Free energy of the Ising antiferromagnet on a two-dimensional net with coordination 2 and 4

The infinite net has sites A, B, C and D in each cell (x,y). The bonds are A–B(1,0), A–C, A–D(0,−1), A–D(1,−1), B–C, C–D, C–D(1,0) and their translates, where a bare letter means cell 0. Each site has a spin + or −, and δᵢⱼ is 1 for equal spins and 0 otherwise. The Boltzmann weight has a factor (2/5)^δᵢⱼ for each bond. Up to a shift of the energy's zero, that is H = −ΣJσᵢσⱼ with βJ = −0.458. Z sums these weights on a box of N sites with free boundaries. Bound p = lim (ln Z)/N, which is −βf per site.

Bounds are rounded outwards (lower ones down, upper ones up). Gaps and percentages come from the printed numbers.

Label sublattices by y mod 2, and give the states +, − independent probabilities (11/12, 1/12) on A₀ and C₁; (1/12, 11/12) on A₁ and C₀; (1/2, 1/2) on B; (19/20, 1/20) on D₀; (1/20, 19/20) on D₁. By Gibbs–Bogoliubov, p is at least any state's entropy plus its mean log weight, here 0.36633 + 0.41319 ln(2/5), so p ≥ −0.0123.

Order the sites by y, then x, then letter, and write the weight as a product of one factor W per site, which depends on that site and on a few earlier ones, its shield. Summing over the last site turns its W into a number R(shield), and so on backwards, so each site multiplies Z by between min R and max R. Moving a positive factor from some sites in one W to their translates in another leaves p unchanged, and can make R more even. Each site is numbered 0, and its shield 1, 2, … is the first k of its list, but always includes those before the semicolon, with which it interacts.
A: D(1,−1), D(0,−1); C(−1,0), A(−1,0), D(2,−1), D(−1,0), D(3,−1), D(−2,0), D(4,−1), D(−3,0)
B: A(−1,0); A, C(−1,0), D(−1,0), D(2,−1), D(1,−1), D(3,−1), D(−2,0), D(4,−1), D(−3,0)
C: B, A; C(−1,0), D(−1,0), D(2,−1), D(1,−1), D(3,−1), D(−2,0), D(4,−1), D(−3,0)
D: C, C(−1,0); D(−1,0), D(−2,0), D(2,−1), D(1,−1), A, D(3,−1), D(−3,0), D(4,−1)
Shield states are listed up to reversing all spins.

With nothing moved, only the sites that interact with site 0 matter.
A: W = (2/5)^(δ₀₁ + δ₀₂), so R(++) = 4/25 + 1 = 29/25, R(+−) = 2×2/5 = 4/5.
B: W = (2/5)^δ₀₁, and R = 2/5 + 1 = 7/5 always.
C: W = (2/5)^(δ₀₁ + δ₀₂), so R(++) = 4/25 + 1 = 29/25, R(+−) = 2×2/5 = 4/5.
D: W = (2/5)^(δ₀₁ + δ₀₂), so R(++) = 4/25 + 1 = 29/25, R(+−) = 2×2/5 = 4/5.
Hence 4/5 × 7/5 × 4/5 × 4/5 ≤ e^(4p) ≤ 29/25 × 7/5 × 29/25 × 29/25, and −0.084 ≤ p ≤ 0.196.

At k = 2, move factors from 1,2 of C to 0,2 of B.
A: W = (2/5)^(δ₀₁ + δ₀₂), so R(++) = 4/25 + 1 = 29/25, R(+−) = 2×2/5 = 4/5.
B: W = (2/5)^δ₀₁ · (3/2)^δ₀₂, so R(++) = 3/5 + 1 = 8/5, R(+−) = 2/5 + 3/2 = 19/10.
C: W = (2/5)^(δ₀₁ + δ₀₂) · (2/3)^δ₁₂, so R(++) = 8/75 + 2/3 = 58/75, R(+−) = 2×2/5 = 4/5.
D: W = (2/5)^(δ₀₁ + δ₀₂), so R(++) = 4/25 + 1 = 29/25, R(+−) = 2×2/5 = 4/5.
Hence 4/5 × 8/5 × 58/75 × 4/5 ≤ e^(4p) ≤ 29/25 × 19/10 × 4/5 × 29/25, and −0.059 ≤ p ≤ 0.179.

At k = 3, move factors from 1,2 of A to 0,3 of D; 1,3 of B to 2,0 of C; 2,3 of C to 0,3 of A; 1,2 of C to 0,2 of B; 1,3 of C to 0,3 of B; 1,2 of D to 0,3 of C and 2,3 of D to 1,0 of D.
A: W = (2/5)^(δ₀₁ + δ₀₂) · (5/7)^δ₁₂ · (7/8)^δ₀₃, so R(+++) = 1/10 + 5/7 = 57/70, R(++−) = 4/35 + 5/8 = 207/280, R(+−+) = R(+−−) = 7/20 + 2/5 = 3/4.
B: W = (2/5)^δ₀₁ · (11/12)^δ₁₃ · (7/5)^δ₀₂ · (6/7)^δ₀₃, so R(+++) = 11/25 + 11/12 = 407/300, R(++−) = 14/25 + 6/7 = 248/175, R(+−+) = 11/35 + 77/60 = 671/420, R(+−−) = 2/5 + 6/5 = 8/5.
C: W = (2/5)^(δ₀₁ + δ₀₂) · (12/11)^δ₀₂ · (8/7)^δ₂₃ · (5/7)^δ₁₂ · (7/6)^δ₁₃ · (3/2)^δ₀₃, so R(+++) = 0.2494 + 0.9524 ≈ 1.202, R(++−) = 0.125 + 1.071 = 1.196, R(+−+) = 0.700 + 0.509 = 1.209, R(+−−) = 0.457 + 0.748 = 1.205.
D: W = (2/5)^(δ₀₁ + δ₀₂) · (7/5)^δ₀₃ · (2/3)^δ₁₂ · (8/9)^(δ₀₁ − δ₂₃), so R(+++) = 0.1493 + 0.7500 = 0.8993, R(++−) = 0.095 + 0.933 = 1.028, R(+−+) = 0.4978 + 0.4000 = 0.8978, R(+−−) = 0.400 + 0.630 = 1.030.
Hence, rounding outwards, 207/280 × 407/300 × 1.196 × 0.8977 ≤ e^(4p) ≤ 57/70 × 8/5 × 1.210 × 1.030, and 0.018 ≤ p ≤ 0.122.

Next, arbitrary moved factors are optimized for each side separately, the lower one by a local search. The upper bound is then the Markov entropy decomposition, which replaces the entropy per site by that of a site given its shield. Gaps are relative to Δ = p + 0.1086, the gain over uniformly random states, which is 0.179 at the midpoint of the best bounds.
k | shield states | p ≥ | p ≤ | gap/Δ | time
1 | 7 | −0.084 | 0.196 | 156% | 0.04 s
2 | 8 | −0.054 | 0.173 | 127% | 0.04 s
3 | 16 | 0.044 | 0.095 | 28% | 0.06 s
4 | 32 | 0.055 | 0.087 | 18% | 0.07 s
6 | 128 | 0.0669 | 0.0739 | 3.9% | 0.09 s
8 | 512 | 0.0697 | 0.0711 | 0.78% | 0.3 s
10 | 2,048 | 0.07025 | 0.07062 | 0.21% | 7 s

The table's lower bounds first beat the product state's at k = 3. The Bethe approximation, 0.0690, lies 0.70% of Δ below the best lower bound. At k = 8, the upper bound is 0.196 with nothing moved, no better with one-site factors, 0.0726 with pairs, no better with triples and 0.0711 with four-site factors, as with all factors.

The local distribution that attains the k = 10 upper bound has, uncertified, ⟨δᵢⱼ⟩ = 0.285, against 0.236 in the product state. With the weight (2/5)^(δᵢⱼ) changed to w^(δᵢⱼ), w = 8/21 gives p ≤ 0.04666 and w = 21/50 gives p ≤ 0.09538. As p is convex in ln w, with slope (7/4)⟨δᵢⱼ⟩, chords to p ≥ 0.07025 prove 0.276 ≤ ⟨δᵢⱼ⟩ ≤ 0.295, averaged over bonds. For the entropy s = p − (7/4)⟨δᵢⱼ⟩ ln(2/5) that means 0.512 ≤ s ≤ 0.544, out of ln 2 = 0.693.